Lower bounds from smaller clusters, for charges (+1, −1, −3, +3) of masses (3, 3, 1.5, 1)

Four point charges move in continuous three-dimensional space, with H = Σ pᵢ²/2mᵢ + Σᵢ<ⱼ qᵢqⱼ/rᵢⱼ and ħ = 1. Particles 1 to 4 have charges +1, −1, −3, +3 and masses 3, 3, 1.5, 1. E is the bottom of the spectrum, at zero total momentum. Labels such as 12 name groups of particles. Bound E by splitting H.

Bounds are rounded outwards (lower ones down, upper ones up), with each ν in the sums over pairs rounded down. Gaps, and percentages of them, come from the printed numbers.

If H is split into pieces, E is at least the sum of their ground energies. An attraction −g/r with kinetic energy νk²/2, where the momentum k is conjugate to the separation, has the ground energy −g²/(2ν). An isolated pair has ν = 1/mᵢ + 1/mⱼ:
attracting pairs | g | ν | energy alone
12 | 1 | 2/3 | −0.75
13 | 3 | 1 | −4.5
24 | 3 | 4/3 | −3.375
34 | 9 | 5/3 | −24.3

Drop the repulsions (14, 23) and divide each particle's kinetic energy equally among its attractions. Rounded down, the pairs get ν₁₂ = 1/3; ν₁₃ = 0.5; ν₂₄ = 2/3; ν₃₄ = 5/6, so E ≥ −½[1/(1/3) + 9/0.5 + 9/(2/3) + 81/(5/6)] = −65.850. Better, particle 1 gives 0.22 to 12 and 0.78 to 13; 2 gives 0.21 to 12 and 0.79 to 24; 3 gives 0.27 to 13 and 0.73 to 34; 4 gives 0.18 to 24 and 0.82 to 34. Then ν₁₂ = 0.1433; ν₁₃ = 0.44; ν₂₄ = 0.4433; ν₃₄ = 1.306, and E ≥ −½[1/0.1433 + 9/0.44 + 9/0.4433 + 81/1.306] ≥ −54.879.

At zero total momentum p₁ can be eliminated, and any combination Σcₙpₙ with cⱼ − cᵢ = 1 (and c₁ = 0) is conjugate to the separation of i and j. A semidefinite program picks
k₁₂ = p₂ + 0.443p₃ + 0.492p₄, ν₁₂ = 0.254
k₁₃ = 0.526p₂ + p₃ + 0.795p₄, ν₁₃ = 0.701
k₂₄ = −0.513p₂ + 0.229p₃ + 0.487p₄, ν₂₄ = 0.761
k₃₄ = 0.103p₂ − 0.362p₃ + 0.638p₄, ν₃₄ = 1.584
To three decimals, Σνk² is 0.665p₂² + 0.998p₃² + 1.33p₄² + 0.666p₂·p₃ + 0.664p₂·p₄ + 0.663p₃·p₄, and twice the kinetic energy is 0.667p₂² + p₃² + 1.333p₄² + 0.667p₂·p₃ + 0.667p₂·p₄ + 0.667p₃·p₄. Unrounded, the latter minus the former is positive semidefinite. So E ≥ −½[1/0.254 + 9/0.701 + 9/0.761 + 81/1.584] ≥ −39.870.

A triple can also keep part of a repulsion. Each takes a positive part of the kinetic form, which fixes its three ν (rounded here, with their shares of the isolated values; the rest of each is spent in triples that lack that pair). Its energy is at least inf (hφ)/φ for its Hamiltonian h and any φ > 0 (Barta). Here log φ is a polynomial of 255 terms in compactified distances, and Bernstein expansions verify the infimum. With optimized shares:
123: potential −0.5/r₁₂ − 0.06/r₁₃ + 0.06/r₂₃, with ν₁₂ = 0.33309 (50%), ν₁₃ = 0.09863 (9.9%), ν₂₃ = 0.07650 (7.7%). Its pair 12 alone would have −0.3753, and the triple is above −0.3769.
124: potential −0.5/r₁₂ − 0.06/r₂₄ + 0.06/r₁₄, with ν₁₂ = 0.3331 (50%), ν₂₄ = 0.1034 (7.8%), ν₁₄ = 0.0701 (5.3%). Its pair 12 alone would have −0.3753, and the triple is above −0.3771.
134: potential −2.94/r₁₃ − 4.14/r₃₄ + 2.94/r₁₄, with ν₁₃ = 0.7222 (72%), ν₃₄ = 0.7663 (46%), ν₁₄ = 0.2672 (20%). Its pair 34 alone would have −11.18, and the triple is above −11.2199.
234: potential −2.94/r₂₄ − 4.86/r₃₄ + 2.94/r₂₃, with ν₂₄ = 0.9020 (68%), ν₃₄ = 0.9003 (54%), ν₂₃ = 0.1175 (12%). Its pair 34 alone would have −13.12, and the triple is above −13.1524.
So E ≥ −0.3769 − 0.3771 − 11.2199 − 13.1524 ≥ −25.127.

From above, the separately calculated fragments 12 + 34 give E ≤ −25.050, which 200 correlated Gaussians don't improve. Relative to that energy:
pieces | E ≥ | gap | seconds
pairs, equal shares | −65.850 | 163% | –
pairs, tuned shares | −54.879 | 119% | –
pairs, mixed momenta | −39.870 | 59% | 0.04
triples | −25.127 | 0.31% | 68
Thus −25.127 ≤ E ≤ −25.050, from the row for triples. Triples close 99% of the gap that pairs leave.

The rest is uncertified. The triples' own trial energies add up to −25.052, so up to about 97% of their gap comes from bounding them, and the rest from the splitting. With the repulsions dropped, the best triples would give about −39.1. The last column is the loss, relative to |E|, of the best splitting without that triple and its copies.
triple | loss without it
123 | under 0.5%
124 | under 0.5%
134 | 21%
234 | 20%